Casimir bounds for Cu₁₀ as a 10-site fragment of the honeycomb lattice

All 10 sites are Cu²⁺ (s = 1/2). H = Σ J Sᵢ·Sⱼ over 9 bonds (model values, cm⁻¹):
J = 100 on 1–2, 2–5, 3–4, 3–6, 5–6, 5–8, 6–9, 7–8, 9–10
Bound E₀, the lowest of its 1024 energies, by splitting H into solvable pieces.

Bounds are rounded outwards (lower ones down, upper ones up). Gaps, the slack and its shares come from the printed numbers.

If H is a sum of pieces, E₀ is at least the sum of their lowest eigenvalues. S(A) sums the spins on the sites A, so S(A)² = Σ s(s+1) + 2Σ Sᵢ·Sⱼ. Two such spins of sizes a and b, coupled to c (written a ⊗ b → c), have S(A)·S(B) = [c(c+1) − a(a+1) − b(b+1)]/2. Images are under the 8 symmetries generated by (3 9)(4 10) and (1 4)(2 3)(5 6)(7 10)(8 9).

Minimizing each bond, E₀ ≥ −9×100×(1/2)×(1/2 + 1) = −675. That would need S₅·S(2,6,8) = −3×0.75 = −2.25, below its minimum −1.25.

A star is a site with some of its neighbours. A linear program shares the couplings among stars:
  100 S₂·S(1,5) ≥ −100×(1/2)×(1 + 1) = −100; likewise S₃·S(4,6), S₈·S(5,7) and S₉·S(6,10)
  100 S₅·S₆ ≥ −100×(1/2)×(1/2 + 1) = −75
So E₀ ≥ −4×100 − 75 = −475.

Any state's mean energy bounds E₀ from above. A collinear state with 2, 4, 6, 8, 10 down satisfies every bond and gives −9×25 = −225. In a coupled state Sᵢ acts as gᵢS(A) (projection theorem), with g = 1 at first. Joining A to B adds the energy K times the product S(A)·S(B), where K = Σ J gᵢgⱼ over the bonds between them:
  Align S(1,5) to 1: g = 1/2.
  Align S(4,6) to 1: g = 1/2.
  S₇ with S₈, 1/2 ⊗ 1/2 → 0: product (0 − 0.75 − 0.75)/2 = −0.75, K = 100, energy −75.
  S₉ with S₁₀, 1/2 ⊗ 1/2 → 0: product (0 − 0.75 − 0.75)/2 = −0.75, K = 100, energy −75.
  S(1,5) with S₂, 1 ⊗ 1/2 → 1/2: product (0.75 − 2 − 0.75)/2 = −1, K = 2×100×(1/2) = 100, energy −100; g scales by (2 − 1)/0.75 = 4/3 and −1/3.
  S₃ with S(4,6), 1/2 ⊗ 1 → 1/2: product (0.75 − 0.75 − 2)/2 = −1, K = 2×100×(1/2) = 100, energy −100; g scales by (0.75 − 1)/0.75 = −1/3 and 4/3.
  S(1,2,5) with S(3,4,6), 1/2 ⊗ 1/2 → 0: product (0 − 0.75 − 0.75)/2 = −0.75, K = 100×(2/3)×(2/3) = 400/9, energy −100/3.
So E₀ ≤ −2×75 − 2×100 − 100/3 = −1150/3, with S = 0.

method | certified E₀ | relative gap to −423.406
9 bonds | ≥ −675.00 | 59%
+ 12 stars | ≥ −475.00 | 12%
+ mixtures of S(A)², S(B)², S(A)·S(B) (0.1 s) | ≥ −475.00 | 12%
SDP, ⟨O†O⟩ ≥ 0 for O linear in the spins (12 moments, <0.1 s) | ≥ −675.01 | 59%
SDP, O quadratic (121 moments, 0.1 s) | ≥ −423.497 | 0.021%
collinear | ≤ −225.00 | 47%
coupled | ≤ −383.33 | 9.5%
diagonalization (blocks ≤ 90, <0.1 s) | −423.407 to −423.406 | 0

Uncertified ⟨Sᵢ·Sⱼ⟩, averaged over images, in the ground state (coupled state in brackets): −0.667 (−0.625) on 1–2, −0.266 (−0.250) on 2–5, −0.500 (−0.333) on 5–6. The last split's slack, −423.406 + 475 = 51.594, divides among its pieces by how far their means in that state (from unrounded correlations) exceed their minima:
piece | mean | minimum | share with images
100 S₂·S(1,5) | −93.36 | −100 | 51%
100 S₅·S₆ | −50 | −75 | 48%
Rounding makes the shares total 99%.

Diagonalization finds S = 0 for the ground state. It puts other total spins, led by 1, above −387.18, so at least 36.226 cm⁻¹ higher.